A donor in a parabolic wire and a transverse magnetic field

The confinement has ω_x = 2 and ω_z = 2, and B = 0.5 lies along z. In effective atomic units and without spin, H = ½(p + A)² + 2x² + 2z² − 1/r, with A = (0, ½x, 0). Enclose E, the lowest level with even parity under (x, y) → (−x, −y) and even parity under z → −z, in the 3D continuum.

Bounds, including intermediate ones, are rounded outwards (lower ones down, upper ones up), and each ε up to which W ≥ 0 is proved is rounded down. Gaps and percentages come from the printed numbers.

Expanded, H = H₀ − 1/r with H₀ = ½p² + 2.125x² + 2z² + ½x p_y. Its normal modes have Ω⁴ − 4.25Ω² = 0, or Ω = 0 and 2.062; Ω = 2 along z. So its spectrum in the sector starts at E₀ ≈ 2.031.

By the diamagnetic inequality, 0.28(p + A)² − 1/r ≥ −0.5/0.56. The rest of H is at least 1.335, so E ≥ 0.442. Giving 0.28p² to the attraction puts its level n = 1 at −0.5/0.56. Then H₀ − 0.28p² has Ω⁴ − 1.87Ω² = 0, or Ω = 0 and 1.367; Ω = 1.327 along z, so it's at least 1.347. Together, E ≥ 0.454. From above, the trial function e^(−λr) with nℓ, m = 1s, 0 has ⟨H⟩ = 0.5λ² − λ + 4.125/λ², and λ = 2 gives E ≤ 1.032.

To prove E ≥ ε, show that H − ε has no negative eigenvalue. For a share t of the kinetic energy, write H − ε = [t(p² + λ²)/2 − 1/r] + W. The bracket is diagonal in the Sturmians, which are Coulomb functions with the common exponent λ and ⟨1/r⟩ = 1. Its entries are tλn − 1, with n = radial nodes + ℓ + 1, so only the first few are negative. If W ≥ 0, then W ≥ WP(PWP)⁻¹PW for any projector P (Aronszajn), and with P on a few Sturmians that leaves a finite matrix. For one function φ, with w = ⟨s, Wφ⟩ on each Sturmian s, the determinant changes sign, so that one negative eigenvalue is lifted, if ⟨φ, Wφ⟩ + Σw²/(tλn − 1) < 0. Sturmians left out of a table have w = 0.

Take t = 0.33, λ = 2.5 and ε = 0.63. Then H₀ − 0.165p² has Ω⁴ − 2.8475Ω² = 0, or Ω = 0 and 1.68745; Ω = 1.63707 along z, so it's at least 1.6622. That is at least ε + tλ²/2 = 1.66125, so W ≥ 0. For the single Sturmian φ with nℓ, m = 1s, 0,
  Wφ = [1.675/r − 3.755 + 2.125x² + 2z² + ½x p_y]φ.
The table has each operator's element between s and φ at λ = 1. By scaling, w is their sum with the weights −3.755/2.5 = −1.502, 2.125/2.5³ = 0.136, 2/2.5³ = 0.128 and 0.5/2.5 = 0.2, plus 1.675 for s = φ.
s (nℓ, m) | overlap | x² | z² | x p_y | w | tλn − 1 | w²/(tλn − 1)
1s, 0 | 1 | 1 | 1 | 0 | 0.4370 | −0.175 | −1.091
2s, 0 | −√2/2 | −3√2/2 | −3√2/2 | 0 | 0.5020 | 0.65 | 0.3877
3s, 0 | 0 | √3 | √3 | 0 | 0.4573 | 1.475 | 0.1418
3d, 2 | 0 | 3/2 | 0 | 1/2 | 0.3040 | 1.475 | 0.06265
3d, 0 | 0 | −√6/2 | √6 | 0 | 0.1470 | 1.475 | 0.01465
3d, −2 | 0 | 3/2 | 0 | −1/2 | 0.1040 | 1.475 | 0.007333
4s, 0 | 0 | −1/2 | −1/2 | 0 | −0.1320 | 2.3 | 0.007576
4d, 2 | 0 | −√6/4 | 0 | 0 | −0.08328 | 2.3 | 0.0030
4d, 0 | 0 | 1/2 | −1 | 0 | −0.06000 | 2.3 | 0.0016
4d, −2 | 0 | −√6/4 | 0 | 0 | −0.08328 | 2.3 | 0.0030
The last column and ⟨φ, Wφ⟩ = 0.4370 add up to −0.025 < 0. That lifts the bracket's only negative entry, so E ≥ 0.63.

Now P takes all Sturmians with n ≤ N. The upper bound is Rayleigh–Ritz's in the same shells, with its own λ, and both are checked in interval arithmetic.
N | functions | λ | t | lower | upper | gap/binding | seconds, given λ
1 | 1 | 2.4 | 0.346 | 0.639 | 1.04 | 0.31 | 0.01
2 | 2 | 3.5 | 0.19 | 0.654 | 0.89 | 0.18 | 0.01
3 | 6 | 2.6 | 0.295 | 0.707 | 0.768 | 0.047 | 0.02
5 | 19 | 3 | 0.23 | 0.7286 | 0.7405 | 0.0092 | 0.01
7 | 44 | 3 | 0.23 | 0.7344 | 0.73666 | 0.0017 | 0.02
10 | 110 | 3 | 0.23 | 0.73593 | 0.736174 | 1.9e-4 | 0.04
14 | 280 | 4 | 0.142 | 0.736081 | 0.7360964 | 1.2e-5 | 0.4
17 | 489 | 4 | 0.14 | 0.7360917 | 0.7360930 | 1.0e-6 | 0.7
With E₀ ≈ 2.03077641, the binding energy obeys 1.2946834 ≤ E₀ − E ≤ 1.2946848, and relative gaps use its lower end. The earlier lower bounds fall short of the best upper one by 23% (diamagnetic inequality), 22% (shared kinetic energy) and 8.2% (one-function projection). For a host like GaAs (mass 0.067, permittivity 12.5) the energy unit is 11.7 meV, so this level lies about 15.1 meV below E₀ at 3.38 T.

Keeping only the lowest angular momenta, at N = 14 and the same λ, with t searched afresh:
max ℓ | its weight in ψ at N = 17 (uncertified) | lower | upper
0 | 0.9545 | 0.672 | 0.86
2 | 0.0417 | 0.725 | 0.751
4 | 0.0033 | 0.7338 | 0.7384
6 | 3.6e-4 | 0.73559 | 0.73651
8 | 4.7e-5 | 0.73596 | 0.736171

At N = 14 and λ = 4, a small t leaves more Sturmians with tλn < 1, and a large t makes W ≥ 0 fail sooner:
t | 1/(tλ) | W ≥ 0 is proved up to ε = | lower
0.01 | 25.0 | 1.940 | none found
0.04 | 6.25 | 1.669 | 0.73597
0.08 | 3.13 | 1.307 | 0.736055
0.142 | 1.76 | 0.745 | 0.736081
0.28 | 0.893 | −0.517 | −0.52

The best Ritz function's moments (uncertified), with the first trial's in brackets, are ⟨1/r⟩ ≈ 1.72 (2.00), ⟨x²⟩ ≈ 0.194 (0.250), ⟨y²⟩ ≈ 0.444 (0.250), ⟨z²⟩ ≈ 0.196 (0.250) and ⟨L_z⟩ ≈ 0.0370 (0).

Other levels, bounded the same way:
sector | level | lower | upper | level − E ≥ | ≤
even m, odd in z | 1 | 3.2344 | 3.2350 | 2.4983 | 2.4990

Varying a factor on the confining frequencies:
factor | E₀ | binding at least | at most
0.3 | 0.6905 | 0.9319 | 0.9320
0.7 | 1.443 | 1.1604 | 1.1605
1 | 2.031 | 1.2946 | 1.2947
1.4 | 2.822 | 1.4431 | 1.4433